Do the charges −1, −1 and 1.2 bind at masses 1, 1/2 and 1/4?

In the 3D continuum (ħ = 1), three particles with masses 1, 1/2 and 1/4 and charges −1, −1 and 1.2 have
H = p₁²/2 + p₂² + 2p₃² + 1/r₁₂ − 1.2/r₁₃ − 1.2/r₂₃.
E is the bottom of the spectrum at zero total momentum.

Final and intermediate bounds are rounded outwards (lower ones down, upper ones up), with their coefficients rounded in the safe direction. Percentages come from the printed numbers.

1. The threshold. The atom 13 has reduced mass 0.2 and energy −0.144 and the atom 23 has reduced mass 1/6 and energy −0.12, so binding means E < −0.144. Far away, particle 2 feels −1/(5r), which guarantees some binding but not how much.

2. One exponential. Any state's mean energy bounds E from above. Put r₁₂ = x + y, r₁₃ = x + z, r₂₃ = y + z, with volume r₁₂r₁₃r₂₃ dx dy dz. For the weight exp(−αx − βy − γz), let Π = αβγ. In units of 1/Π³, the overlap (the integral of 1) is 2(α + β + γ)(αβ + αγ + βγ) − 4Π, and the integral of 1/r₁₂ is 2α²β² + (α + β + γ)Π. By parts, ψ = e^(−F) has ⟨p²⟩ = ⟨∇²F⟩/2. Between two exponentials with exponents a, b and a′, b′ at a particle, its p² gives (a + b)(a′ + b′) − (ab′ + a′b)(1 − cos θ), with θ the angle there, and the integral of 1 − cos θ₁ is 4α²(β + γ). Take ψ = exp(−r₁₂/2 − 11r₁₃/2 − 3r₂₃/2).
ψ² has (α, β, γ) = (12, 4, 14), Π = 672 and overlap 2·30·272 − 4·672 = 13632. 1/r₁₂ gives 2·48² + 20160 = 24768, 1/r₁₃ gives 2·168² + 20160 = 76608 and 1/r₂₃ gives 2·56² + 20160 = 26432.
Then p₁² gives (1/2)·24768 + (11/2)·76608 = 433728, p₂² gives (1/2)·24768 + (3/2)·26432 = 52032 and p₃² gives (11/2)·76608 + (3/2)·26432 = 460992. The kinetic energy is (1/2)·433728 + 52032 + 2·460992 = 1190880 and the net attraction is −24768 + 1.2·76608 + 1.2·26432 = 98880.
Multiplying the exponents by λ gives ⟨H⟩ ≤ 87.3592λ² − 7.25352λ. At λ ≈ 0.04152, E ≤ −7.25352²/(4·87.3592) ≤ −0.15056. That is 4.6% below −0.144.

3. Two exponentials. Take ψ = φ + 0.9χ, with φ = exp(−4r₁₃ − 6r₂₃) and χ = exp(−r₁₂ − 7r₁₃ − r₂₃).
φ² has (α, β, γ) = (8, 12, 20), Π = 1920 and overlap 2·40·496 − 4·1920 = 32000. 1/r₁₂ gives 2·96² + 76800 = 95232, 1/r₁₃ gives 2·160² + 76800 = 128000 and 1/r₂₃ gives 2·240² + 76800 = 192000.
Then p₁² gives 4·128000 = 512000, p₂² gives 6·192000 = 1152000 and p₃² gives 4·128000 + 6·192000 = 1664000. The kinetic energy is (1/2)·512000 + 1152000 + 2·1664000 = 4736000 and the net attraction is −95232 + 1.2·128000 + 1.2·192000 = 288768.
φχ has (α, β, γ) = (12, 8, 18), Π = 1728 and overlap 2·38·456 − 4·1728 = 27744. 1/r₁₂ gives 2·96² + 65664 = 84096, 1/r₁₃ gives 2·216² + 65664 = 158976 and 1/r₂₃ gives 2·144² + 65664 = 107136. The three 1 − cos θ give 14976, 7680 and 25920.
Then p₁² gives 32·27744 − 4·14976 = 827904, p₂² gives 12·27744 − 6·7680 = 286848 and p₃² gives 80·27744 − 46·25920 = 1027200. The kinetic energy is (1/2)·827904 + 286848 + 2·1027200 = 2755200 and the net attraction is −84096 + 1.2·158976 + 1.2·107136 = 235238.4.
χ² has (α, β, γ) = (16, 4, 16), Π = 1024 and overlap 2·36·384 − 4·1024 = 23552. 1/r₁₂ gives 2·64² + 36864 = 45056, 1/r₁₃ gives 2·256² + 36864 = 167936 and 1/r₂₃ gives 2·64² + 36864 = 45056.
Then p₁² gives 45056 + 7·167936 = 1220608, p₂² gives 45056 + 45056 = 90112 and p₃² gives 7·167936 + 45056 = 1220608. The kinetic energy is (1/2)·1220608 + 90112 + 2·1220608 = 3141632 and the net attraction is −45056 + 1.2·167936 + 1.2·45056 = 210534.4.
Relative to φ², the other two have the weights 1.8·(10/9)³ = 200/81 and 0.81·(15/8)³ ≈ 5.339355. The sums are about 226256 for the norm, 28313300 for the kinetic energy and 1993720 for the attraction.
Multiplying the exponents by λ gives ⟨H⟩ ≤ 125.139λ² − 8.81178λ. At λ ≈ 0.03521, E ≤ −8.81178²/(4·125.139) ≤ −0.15512.

Result: E ≤ −0.15512. The system is bound by at least 0.15512 − 0.144 = 0.01112, or about 7.7% of the atom's binding energy. A large basis gives −0.15982 (uncertified), so the proof finds about 70% of the binding.
Step 3's state has ⟨1/r₁₂⟩ ≤ 0.0846, ⟨1/r₁₃⟩ ≈ 0.221 and ⟨1/r₂₃⟩ ≈ 0.108. So it stays below −0.144 while the coefficient of 1/r₁₂ is under 1 + 0.01112/0.0846 ≥ 1.13.

Second case. Three particles with masses 1, 1/2 and 1/4 and charges −1, −1.05 and 1.2 have
H = p₁²/2 + p₂² + 2p₃² + 1.05/r₁₂ − 1.2/r₁₃ − 1.26/r₂₃.

1. The threshold. The atom 13 has reduced mass 0.2 and energy −0.144 and the atom 23 has reduced mass 1/6 and energy −0.1323, so binding means E < −0.144. Far away, particle 2 feels −0.21/r, which guarantees some binding but not how much.

2. One exponential. Take ψ = exp(−r₁₂/2 − 11r₁₃/2 − 2r₂₃).
ψ² has (α, β, γ) = (12, 5, 15), Π = 900 and overlap 2·32·315 − 4·900 = 16560. 1/r₁₂ gives 2·60² + 28800 = 36000, 1/r₁₃ gives 2·180² + 28800 = 93600 and 1/r₂₃ gives 2·75² + 28800 = 40050.
Then p₁² gives (1/2)·36000 + (11/2)·93600 = 532800, p₂² gives (1/2)·36000 + 2·40050 = 98100 and p₃² gives (11/2)·93600 + 2·40050 = 594900. The kinetic energy is (1/2)·532800 + 98100 + 2·594900 = 1554300 and the net attraction is −1.05·36000 + 1.2·93600 + 1.26·40050 = 124983.
Multiplying the exponents by λ gives ⟨H⟩ ≤ 93.8587λ² − 7.54728λ. At λ ≈ 0.04021, E ≤ −7.54728²/(4·93.8587) ≤ −0.15172. That is 5.4% below −0.144.

3. Two exponentials. Take ψ = φ + χ, with φ = exp(−3r₁₃ − 6r₂₃) and χ = exp(−r₁₂ − 7r₁₃ − r₂₃).
φ² has (α, β, γ) = (6, 12, 18), Π = 1296 and overlap 2·36·396 − 4·1296 = 23328. 1/r₁₂ gives 2·72² + 46656 = 57024, 1/r₁₃ gives 2·108² + 46656 = 69984 and 1/r₂₃ gives 2·216² + 46656 = 139968.
Then p₁² gives 3·69984 = 209952, p₂² gives 6·139968 = 839808 and p₃² gives 3·69984 + 6·139968 = 1049760. The kinetic energy is (1/2)·209952 + 839808 + 2·1049760 = 3044304 and the net attraction is −1.05·57024 + 1.2·69984 + 1.26·139968 = 200465.28.
φχ has (α, β, γ) = (11, 8, 17), Π = 1496 and overlap 2·36·411 − 4·1496 = 23608. 1/r₁₂ gives 2·88² + 53856 = 69344, 1/r₁₃ gives 2·187² + 53856 = 123794 and 1/r₂₃ gives 2·136² + 53856 = 90848. The three 1 − cos θ give 12100, 7168 and 21964.
Then p₁² gives 24·23608 − 3·12100 = 530292, p₂² gives 12·23608 − 6·7168 = 240288 and p₃² gives 72·23608 − 45·21964 = 711396. The kinetic energy is (1/2)·530292 + 240288 + 2·711396 = 1928226 and the net attraction is −1.05·69344 + 1.2·123794 + 1.26·90848 = 190210.08.
χ² has (α, β, γ) = (16, 4, 16), Π = 1024 and overlap 2·36·384 − 4·1024 = 23552. 1/r₁₂ gives 2·64² + 36864 = 45056, 1/r₁₃ gives 2·256² + 36864 = 167936 and 1/r₂₃ gives 2·64² + 36864 = 45056.
Then p₁² gives 45056 + 7·167936 = 1220608, p₂² gives 45056 + 45056 = 90112 and p₃² gives 7·167936 + 45056 = 1220608. The kinetic energy is (1/2)·1220608 + 90112 + 2·1220608 = 3141632 and the net attraction is −1.05·45056 + 1.2·167936 + 1.26·45056 = 210984.96.
Relative to φ², the other two have the weights 2·(162/187)³ ≈ 1.3003199 and (81/64)³ ≈ 2.0272865. The sums are about 101772.6 for the norm, 11920600 for the kinetic energy and 875526.2 for the attraction.
Multiplying the exponents by λ gives ⟨H⟩ ≤ 117.130λ² − 8.60276λ. At λ ≈ 0.03672, E ≤ −8.60276²/(4·117.130) ≤ −0.15796.

Result: E ≤ −0.15796. The system is bound by at least 0.15796 − 0.144 = 0.01396, or about 9.7% of the atom's binding energy. A large basis gives −0.16344 (uncertified), so the proof finds about 72% of the binding.
Step 3's state has ⟨1/r₁₂⟩ ≤ 0.0861, ⟨1/r₁₃⟩ ≈ 0.206 and ⟨1/r₂₃⟩ ≈ 0.126. So it stays below −0.144 while the coefficient of 1/r₁₂ is under 1.05 + 0.01396/0.0861 ≥ 1.21.